Boundary terms in a cluster bound for the spinless t–V model on the Shastry–Sutherland lattice at n = 1/2

Spinless fermions move on an infinite two-dimensional lattice with sites A, B, C and D in each cell. Each cell's bonds, with the far end's cell offset in brackets, are of two types:
  α (sides): A–B, A–C, B–D, C–D, B–A(1,0), D–C(1,0), C–A(0,1), D–B(0,1), with t = 1
  β (dimers): A–D, B–C(1,−1), with t = 1.4
Each site has five bonds.

  H = Σ_bonds [−t T_ij + V q_i q_j],

with T_ij = c†_i c_j + h.c. and q_i = n_i − ½. Here V = 0.5. There are n = 1/2 fermions per site, or 2 per cell, and e is the ground-state energy per site.

Take the cluster A01 B01 C01 D01 B02 C10 A11 C11 D11, with sites numbered 1 to 9 in that order. Sites are named by position, so B10 is site B of cell (1,0). Which equalities between the means of equivalent operators raise its lower bound on e most, once the weights of H's own terms are optimized?

Bounds are rounded outwards (lower ones down, upper ones up). Gaps and percentages come from the printed numbers.

Averaging a ground state over the lattice's symmetries keeps its energy and gives equivalent terms equal means. All sites are equivalent. So if a cluster operator h has the same total coefficient, for each type of term, as one cell of H − μ Σ q_i, then 4e = ⟨h⟩, which is at least the lowest level λ of h over all sectors of particle number. Each bound has its own best μ, and a cluster's means refer to a mixture of the lowest states of h with the right density. The cluster has the bonds α 12 13 24 27 34 45 48 67 78 89, β 14 26 58 79. Equal weights give
  h = −0.8(T_12 + T_13 + T_24 + T_27 + T_34 + T_45 + T_48 + T_67 + T_78 + T_89) − 0.7(T_14 + T_26 + T_58 + T_79) + 0.4(q_1 q_2 + q_1 q_3 + q_2 q_4 + q_2 q_7 + q_3 q_4 + q_4 q_5 + q_4 q_8 + q_6 q_7 + q_7 q_8 + q_8 q_9) + 0.25(q_1 q_4 + q_2 q_6 + q_5 q_8 + q_7 q_9) − μ[(4/9)(q_1 + q_2 + q_3 + q_4 + q_5 + q_6 + q_7 + q_8 + q_9)],
and e ≥ −1.3555 at μ ≈ 0.93. The largest sector has 126 states. Some of the means that should agree are (uncertified)
  T_12 0.499, T_13 0.587, T_24 0.312, T_27 0.369, T_34 0.337, T_45 0.651, T_48 0.346, T_67 0.610, T_78 0.363, T_89 0.649;
  q_1 q_2 −0.074, q_1 q_3 −0.103, q_2 q_4 −0.035, q_2 q_7 −0.042, q_3 q_4 −0.047, q_4 q_5 −0.116, q_4 q_8 −0.027, q_6 q_7 −0.101, q_7 q_8 −0.030, q_8 q_9 −0.111;
  T_14 0.405, T_26 0.444, T_58 0.508, T_79 0.522;
  q_1 q_4 −0.032, q_2 q_6 −0.049, q_5 q_8 −0.069, q_7 q_9 −0.073;
  q_1 −0.074, q_2 0.035, q_3 0.120, q_4 −0.098, q_5 0.076, q_6 0.042, q_7 −0.087, q_8 −0.065, q_9 0.053.
The optimized weights, at μ = 1.42, round to
  h = −1.51 T_12 − 1.37 T_13 − 1.86 T_24 − 0.78 T_27 − 1.54 T_34 − 0.02 T_45 − 0.26 T_48 − 0.35 T_67 − 0.23 T_78 − 0.08 T_89 − 1.82 T_14 − 0.86 T_26 − 0.11 T_58 − 0.01 T_79 + 0.74 q_1 q_2 − 0.04 q_1 q_3 + 0.74 q_2 q_4 + 0.37 q_2 q_7 + 0.03 q_3 q_4 + 0.69 q_4 q_5 + 1.05 q_4 q_8 + 0.02 q_6 q_7 + 0.18 q_7 q_8 + 0.22 q_8 q_9 + 0.48 q_1 q_4 − 0.05 q_2 q_6 + 0.53 q_5 q_8 + 0.04 q_7 q_9 − 1.81 q_1 − 0.75 q_2 − 0.47 q_3 − 1.87 q_4 − 0.06 q_5 − 0.34 q_6 − 0.32 q_7 − 0.05 q_8 − 0.01 q_9.
With 0, 1, 2, … fermions the lowest levels are about 4.09, −2.57, −4.22, −4.935, −4.959, −4.956, −4.948, −4.86, −4.05, −1.59. The proved minimum gives e ≥ −4.9587/4 ≥ −1.2397. A separate certificate, not shown, has less rounded coefficients, and its own minimum over all particle numbers gives −1.2393.

Upper bounds come from trial states. Uncorrelated sites, filled at random, have energy 0. A Hartree–Fock state with about equal densities on all sites gives e ≤ −1.0956. Separate strips holding 9/10 of the bonds, in matrix-product states of bond dimension 50, give e ≤ −1.0489. A gap is the distance from a lower bound to −1.0956, relative to the energy 1.0956 gained over the uncorrelated sites.

If operators F and G are equivalent in the lattice, a multiple of F − G may be added to h, and the best one forces ⟨F⟩ = ⟨G⟩. For the five types of operator whose means disagree most, among simple ones on up to three orbitals, imposing just the most violated relation gives
  T_46 − T_59, with mean 0.337: e ≥ −1.2334;
  T_38 − T_68, with mean 0.311: e ≥ −1.2250;
  T_47 − T_35, with mean 0.174: e ≥ −1.2387;
  q_5 T_89 − q_6 T_24, with mean 0.088: e ≥ −1.2370;
  q_5 T_49 − q_6 T_17, with mean 0.075: e ≥ −1.2376.
Each step below makes such trials and keeps the best, reoptimizing all coefficients. An arrow is a translation, and ~ another symmetry.
step | F | G | their sites | ⟨F⟩, ⟨G⟩ before | both after | lower bound | its rise as a share of the starting gap
1 | T_38 | T_68 | C01 C11 ~ C10 C11 | 0.091, −0.220 | −0.120 | −1.2250 | 10%
2 | q_5 T_89 | q_6 T_24 | B02 C11 D11 ~ C10 B01 D01 | 0.127, 0.018 | 0.039 | −1.2233 | 1.2%
3 | T_46 | T_57 | D01 C10 ~ B02 A11 | −0.112, −0.339 | −0.167 | −1.2208 | 1.7%
4 | T_16 | T_15 | A01 C10 ~ A01 B02 | −0.116, −0.337 | −0.225 | −1.2189 | 1.3%
5 | T_57 | T_18 | B02 A11 ~ A01 C11 | −0.100, −0.333 | −0.113 | −1.2018 | 12%
6 | T_47 | T_35 | D01 A11 ~ C01 B02 | −0.024, −0.248 | −0.096 | −1.1998 | 1.4%
7 | T_17 | T_38 | A01 A11 ~ C01 C11 | 0.063, −0.280 | −0.219 | −1.1897 | 7.0%
8 | T_47 | T_28 | D01 A11 ~ B01 C11 | 0.039, −0.117 | −0.038 | −1.1867 | 2.1%
9 | T_18 | T_59 | A01 C11 ~ B02 D11 | −0.086, −0.290 | −0.098 | −1.1852 | 1.0%
10 | T_18 | T_16 | A01 C11 ~ A01 C10 | −0.098, −0.261 | −0.162 | −1.1796 | 3.9%
11 | T_49 | T_68 | D01 D11 ~ C10 C11 | −0.061, −0.206 | −0.147 | −1.1781 | 1.0%
12 | q_8 T_12 | q_5 T_13 | C11 A01 B01 ~ B02 A01 C01 | 0.019, −0.048 | 0.010 | −1.1776 | 0.3%

At step 5 the largest mismatch, 0.363 between T_19 and T_56, would have gained 0.0041, against 0.0171 for the one kept.

Optimizing the weights of H's terms imposes 32 relations and gives −1.2393. Whole families add to that:
family | more relations | lower bound | share of that gap closed
+ T_ij | 14 | −1.1781 | 43%
+ q_k q_i q_j | 52 | −1.2247 | 10%
+ q_i q_j | 14 | −1.2331 | 4.3%
+ the families on up to two orbitals together | 28 | −1.1770 | 43%
The single families' largest mismatches at the optimized weights are T_46 −0.104 against T_59 −0.441; q_5 q_7 q_9 0.022 against q_1 q_4 q_6 0.002; q_1 q_6 −0.006 against q_5 q_9 −0.046.
The last row took 2 s from a warm start, and the twelve chosen relations reach 99.0% of its gain over their starting point.

The gap 0.0814 of the best bound splits among the terms of H by the difference of their uncertified means:
term | coefficient per site | mean in the bound | in the best trial state | part of the gap
T_ij on α bonds | −2 | 0.3605 | 0.3146 | 0.092
q_i q_j on α bonds | 1 | −0.0520 | −0.0248 | 0.027
T_ij on β bonds | −0.7 | 0.5486 | 0.5989 | −0.035
q_i q_j on β bonds | 0.25 | −0.0795 | −0.0897 | −0.003

Result: −1.1770 ≤ e ≤ −1.0956, a gap of 7.4%. The lower bound comes from adding the families on up to two orbitals together, by a separate certificate that is not shown.